Density-matrix bounds for HSiNH⁻ as the orbital space grows

The model geometry is planar Cs, with these bond lengths in Å: Si–N 1.67; N–H1 1.03; Si–H2 1.63. Angles: H1–N–Si 113°, H2–Si–N 106°. Dihedral: H1–N–Si–H2 0°. H(M) is the Coulomb Hamiltonian of 10 electrons in the 5 highest filled orbitals of restricted Hartree–Fock/cc-pVDZ and the first M − 5 of their MP2 natural virtual orbitals, with 7 inner orbitals (6 a′, 1 a″) kept full. This finite model is defined by its integrals in double precision, and its lower bounds say nothing about the continuum.

Orbitals (Cs labels; main atomic weights; outer means beyond the valence shells):
1 (a′): σ(Si–N, N–H, Si–H); Si 3s 38%, N 2p 37%
2 (a′): σ(N–H1, Si–H2); N 2p 29%, H2 1s 26%, Si 3p 23%
3 (a′): mixed; N 2p 72%, H2 1s 10%
4 (a″): π(Si–N); N 2p 68%, Si 3p 30%
5 (a′): nonbonding; Si 3p 49%, Si 3s 24%
6 (a″): π*(Si–N); Si 3p 66%, N 2p 31%
7 (a′): σ*(Si–N); Si 3p 29%, N 2p 24%, Si 3s 17%, non-valence 15%
8 (a′): σ*(Si–H2); Si 3p 42%, H2 1s 16%, non-valence 20%
9 (a′): σ*(Si–N, N–H, Si–H); H1 1s 24%, Si 3p 22%, N 2s 10%, non-valence 27%
10 (a′): outer
11 (a″): outer Si d

E(M) is its lowest singlet eigenvalue, in millihartree (mEh) from the Hartree–Fock determinant Φ, at −344.4799 hartree. How tight are the lower bounds at M = 6, 7, 8, 9, 10 and 11, and does a bound for one space hold in the next?

Energy bounds are rounded outwards (lower ones down, upper ones up), and the tabulated MP2, CCSD and CCSD(T) energies towards E. The gaps and percentages that follow come from the printed numbers, and are rounded up where marked ≤.

⟨H⟩ is linear in the one- and two-electron density matrices (the moments), so its minimum under conditions that every state obeys is a lower bound, here certified in interval arithmetic. The minimizing moments are called the optimum. With annihilators a, occupations n = a†a and their total N, ⟨B†B⟩ ≥ 0 for any linear combination B of monomials aa (D), a†a† (Q) or a†a (G). For aaa (T1) or a†aa (T2), the three-electron terms cancel in ⟨B†B + BB†⟩ ≥ 0. The moments are spin-invariant, and obey the sum rules ⟨X(N − 10)⟩ = ⟨XS_z⟩ = 0 for X = 1 or a†a.

The MP2 occupations of orbitals 6 to 11 are 0.056, 0.029, 0.025, 0.016, 0.010, 0.0091. Full CI gives the trial states Ψ, which are numerically exact.
M | determinants | totally symmetric singlet functions | distinct moments | E ≤
6 | C(6,5)² = 36 | 13 | 204 | −25.8881
7 | C(7,5)² = 441 | 106 | 365 | −51.8021
8 | C(8,5)² = 3,136 | 616 | 616 | −76.110
9 | C(9,5)² = 15,876 | 2,744 | 990 | −92.99
10 | C(10,5)² = 63,504 | 9,996 | 1,526 | −105.40
11 | C(11,5)² = 213,444 | 30,744 | 2,041 | −120.26

Lower bounds, each with its gap over the correlation energy −E(M) and its seconds (– was not run):
M | DQ | DQG | DQG+T1 | DQG+T1+T2
6 | −25.8882 (≤ 0.00039%, 0.05) | −25.8882 (≤ 0.00039%, 0.1) | −25.8882 (≤ 0.00039%, 0.1) | −25.8882 (≤ 0.00039%, 0.6)
7 | −159.1 (207%, 0.08) | −53.624 (3.5%, 0.2) | −53.223 (2.7%, 0.3) | −51.8792 (0.15%, 1.9)
8 | −416 (447%, 0.3) | −82.63 (8.6%, 0.4) | −80.32 (5.5%, 0.8) | −76.380 (0.35%, 5.9)
9 | −751 (708%, 0.4) | −108.21 (16%, 0.7) | −99.68 (7.2%, 1.8) | –
10 | −1402 (1230%, 1.3) | −128.6 (22%, 2.1) | −114.88 (9.0%, 4.9) | –
11 | −1663 (1283%, 3.1) | −149.0 (24%, 5.4) | −133.22 (11%, 10) | –
At M = 6 there are only two holes, for which Q is exact.

At M = 7 (moments are uncertified), the DQG optimum violates T2, for example on orbitals 1 [σ(Si–N, N–H, Si–H)], 3 [mixed], 4 [π(Si–N)], 5 [nonbonding], 6 [π*(Si–N)] and 7 [σ*(Si–N)]. Take B₁ = a†₅↓a₇↑a₄↑, B₂ = a†₇↓a₇↑a₆↑, B₃ = a†₄↓a₇↑a₁↑ and B₄ = a†₄↓a₇↑a₃↑ (braces are anticommutators).
rounded mean of | Ψ | DQG
{B₁†, B₁} = n₄↑(1−n₅↓)n₇↑ + (1−n₄↑)n₅↓(1−n₇↑) = n₅↓ − n₄↑n₅↓ + n₄↑n₇↑ − n₅↓n₇↑ | 0.02863 | 0.03124
{B₂†, B₂} = n₆↑n₇↑(1−n₇↓) + (1−n₆↑)(1−n₇↑)n₇↓ | 0.00493 | 0.00460
{B₃†, B₃} = n₁↑(1−n₄↓)n₇↑ + (1−n₁↑)n₄↓(1−n₇↑) | 0.00406 | 0.00373
{B₄†, B₄} = n₃↑(1−n₄↓)n₇↑ + (1−n₃↑)n₄↓(1−n₇↑) | 0.00191 | 0.00172
{B₁†, B₂} = [n₇↑ + (1−n₇↑)]a†₄↑a†₇↓a₆↑a₅↓ = a†₄↑a†₇↓a₆↑a₅↓ | 0.00243 | 0.00269
{B₁†, B₃} = −[n₇↑ + (1−n₇↑)]a†₄↑a†₄↓a₅↓a₁↑ = −a†₄↑a†₄↓a₅↓a₁↑ | 0.00255 | 0.00311
{B₁†, B₄} = −[n₇↑ + (1−n₇↑)]a†₄↑a†₄↓a₅↓a₃↑ = −a†₄↑a†₄↓a₅↓a₃↑ | −0.00014 | −0.00044
{B₂†, B₃} = [n₇↑ + (1−n₇↑)]a†₄↓a†₆↑a₇↓a₁↑ = a†₄↓a†₆↑a₇↓a₁↑ | −0.00033 | −0.00041
{B₂†, B₄} = [n₇↑ + (1−n₇↑)]a†₄↓a†₆↑a₇↓a₃↑ = a†₄↓a†₆↑a₇↓a₃↑ | 0.00123 | 0.00152
{B₃†, B₄} = [(1−n₄↓)n₇↑ − n₄↓(1−n₇↑)]a†₁↑a₃↑ = −(n₄↓ − n₇↑)a†₁↑a₃↑ | 0.00172 | 0.00209
For B = B₁ − 3B₂ − 4B₃ + 6B₄, the last column gives ⟨B†B + BB†⟩ = 0.03124 + 9×0.00460 + 16×0.00373 + 36×0.00172 − 6×0.00269 − 8×0.00311 − 12×0.00044 − 24×0.00041 − 36×0.00152 − 48×0.00209 = −0.01694, against 0.03530 in Ψ. Alone, this 4×4 block gives E ≥ −53.617, closing 0.4% of the gap.

At M = 8, the DQG optimum violates T1, for example on orbitals 4 [π(Si–N)], 5 [nonbonding], 6 [π*(Si–N)] and 8 [σ*(Si–H2)]. Take B₁ = a₅↑a₄↓a₄↑, B₂ = a₆↓a₆↑a₅↑ and B₃ = a₈↓a₈↑a₅↑.
rounded mean of | Ψ | DQG
{B₁†, B₁} = n₄↑n₄↓n₅↑ + (1−n₄↑)(1−n₄↓)(1−n₅↑) = 1 − n₄↑ − n₄↓ − n₅↑ + n₄↑n₄↓ + n₄↑n₅↑ + n₄↓n₅↑ | 0.95726 | 0.95326
{B₂†, B₂} = n₅↑n₆↑n₆↓ + (1−n₅↑)(1−n₆↑)(1−n₆↓) | 0.02471 | 0.02537
{B₃†, B₃} = n₅↑n₈↑n₈↓ + (1−n₅↑)(1−n₈↑)(1−n₈↓) | 0.00463 | 0.00423
{B₁†, B₂} = [n₅↑ + (1−n₅↑)]a†₄↑a†₄↓a₆↓a₆↑ = a†₄↑a†₄↓a₆↓a₆↑ | −0.14271 | −0.15145
{B₁†, B₃} = [n₅↑ + (1−n₅↑)]a†₄↑a†₄↓a₈↓a₈↑ = a†₄↑a†₄↓a₈↓a₈↑ | −0.00628 | −0.00360
{B₂†, B₃} = [n₅↑ + (1−n₅↑)]a†₆↑a†₆↓a₈↓a₈↑ = a†₆↑a†₆↓a₈↓a₈↑ | 0.00275 | 0.00350
For B = B₁ + 6B₂ − 4B₃, the last column gives ⟨B†B + BB†⟩ = 0.95326 + 36×0.02537 + 16×0.00423 − 12×0.15145 + 8×0.00360 − 48×0.00350 = −0.02234, against 0.12662 in Ψ. Alone, this 3×3 block gains next to nothing.

At M = 8, the DQG optimum violates T2, for example on orbitals 1 [σ(Si–N, N–H, Si–H)], 2 [σ(N–H1, Si–H2)], 3 [mixed], 6 [π*(Si–N)] and 7 [σ*(Si–N)]. Take B₁ = a†₆↓a₇↑a₂↑, B₂ = a†₆↓a₇↑a₁↑ and B₃ = a†₆↓a₇↑a₃↑.
rounded mean of | Ψ | DQG
{B₁†, B₁} = n₂↑(1−n₆↓)n₇↑ + (1−n₂↑)n₆↓(1−n₇↑) = n₆↓ − n₂↑n₆↓ + n₂↑n₇↑ − n₆↓n₇↑ | 0.00914 | 0.00772
{B₂†, B₂} = n₁↑(1−n₆↓)n₇↑ + (1−n₁↑)n₆↓(1−n₇↑) | 0.00781 | 0.00544
{B₃†, B₃} = n₃↑(1−n₆↓)n₇↑ + (1−n₃↑)n₆↓(1−n₇↑) | 0.00433 | 0.00262
{B₁†, B₂} = [(1−n₆↓)n₇↑ − n₆↓(1−n₇↑)]a†₂↑a₁↑ = −(n₆↓ − n₇↑)a†₂↑a₁↑ | 0.00100 | 0.00080
{B₁†, B₃} = [(1−n₆↓)n₇↑ − n₆↓(1−n₇↑)]a†₂↑a₃↑ = −(n₆↓ − n₇↑)a†₂↑a₃↑ | −0.00203 | −0.00253
{B₂†, B₃} = [(1−n₆↓)n₇↑ − n₆↓(1−n₇↑)]a†₁↑a₃↑ = −(n₆↓ − n₇↑)a†₁↑a₃↑ | 0.00309 | 0.00328
For B = B₁ − 2B₂ + 3B₃, the last column gives ⟨B†B + BB†⟩ = 0.00772 + 4×0.00544 + 9×0.00262 − 4×0.00080 − 6×0.00253 − 12×0.00328 = −0.00468, against 0.02609 in Ψ. Alone, this 3×3 block gains next to nothing.

At M = 9, the DQG optimum violates T2, for example on orbitals 3 [mixed], 4 [π(Si–N)], 6 [π*(Si–N)], 7 [σ*(Si–N)] and 9 [σ*(Si–N, N–H, Si–H)]. Take B₁ = a†₉↓a₄↑a₃↑ and B₂ = a†₉↓a₇↑a₆↑.
rounded mean of | Ψ | DQG
{B₁†, B₁} = n₃↑n₄↑(1−n₉↓) + (1−n₃↑)(1−n₄↑)n₉↓ = n₉↓ + n₃↑n₄↑ − n₃↑n₉↓ − n₄↑n₉↓ | 0.9530 | 0.9546
{B₂†, B₂} = n₆↑n₇↑(1−n₉↓) + (1−n₆↑)(1−n₇↑)n₉↓ | 0.0088 | 0.0009
{B₁†, B₂} = [(1−n₉↓) + n₉↓]a†₃↑a†₄↑a₇↑a₆↑ = a†₃↑a†₄↑a₇↑a₆↑ | 0.0371 | 0.0436
In the last column the cross term's size exceeds the Cauchy–Schwarz limit √(0.9546×0.0009) = 0.0293. For B = B₁ − 15B₂, ⟨B†B + BB†⟩ = 0.9546 + 225×0.0009 − 30×0.0436 = −0.1509, against 1.8200 in Ψ. Alone, this 2×2 block gains next to nothing.

The best bounds enclose the fall in E at each step. The last two columns name the first trial state that lies below the smaller space's lower bound.
step | at least | at most | undercuts DQG | undercuts DQ
6 → 7 | −25.8882 − (−51.8021) = 25.9139 | −25.8881 − (−51.8792) = 25.9911 | M = 7 | M = 7
7 → 8 | −51.8792 − (−76.110) = 24.2308 | −51.8021 − (−76.380) = 24.5779 | M = 8 | none here
8 → 9 | −76.380 − (−92.99) = 16.61 | −76.110 − (−99.68) = 23.57 | M = 9 | none here
9 → 10 | −99.68 − (−105.40) = 5.72 | −92.99 − (−114.88) = 21.89 | M = 11 | none here
10 → 11 | −114.88 − (−120.26) = 5.38 | −105.40 − (−133.22) = 27.82 | none here | none here
So a bound does not carry over: the best one for M = 6, 7, 8, 9 or 10 is provably false in the next space.

Floating-point approximations, and the side of E(M) on which the bounds put them:
M | MP2 | CCSD | CCSD(T)
6 | −15.5 above | −25.8881 undecided | −25.8881 undecided
7 | −41.9 above | −51.20 above | −51.57 above
8 | −71.0 above | −74.83 above | −75.71 above
9 | −84.8 above | −91.46 above | −92.40 above
10 | −94.6 above | −103.56 above | −104.74 above
11 | −105.4 above | −117.8 above | −119.49 above
With all 30 virtual orbitals, MP2 gives −216.8.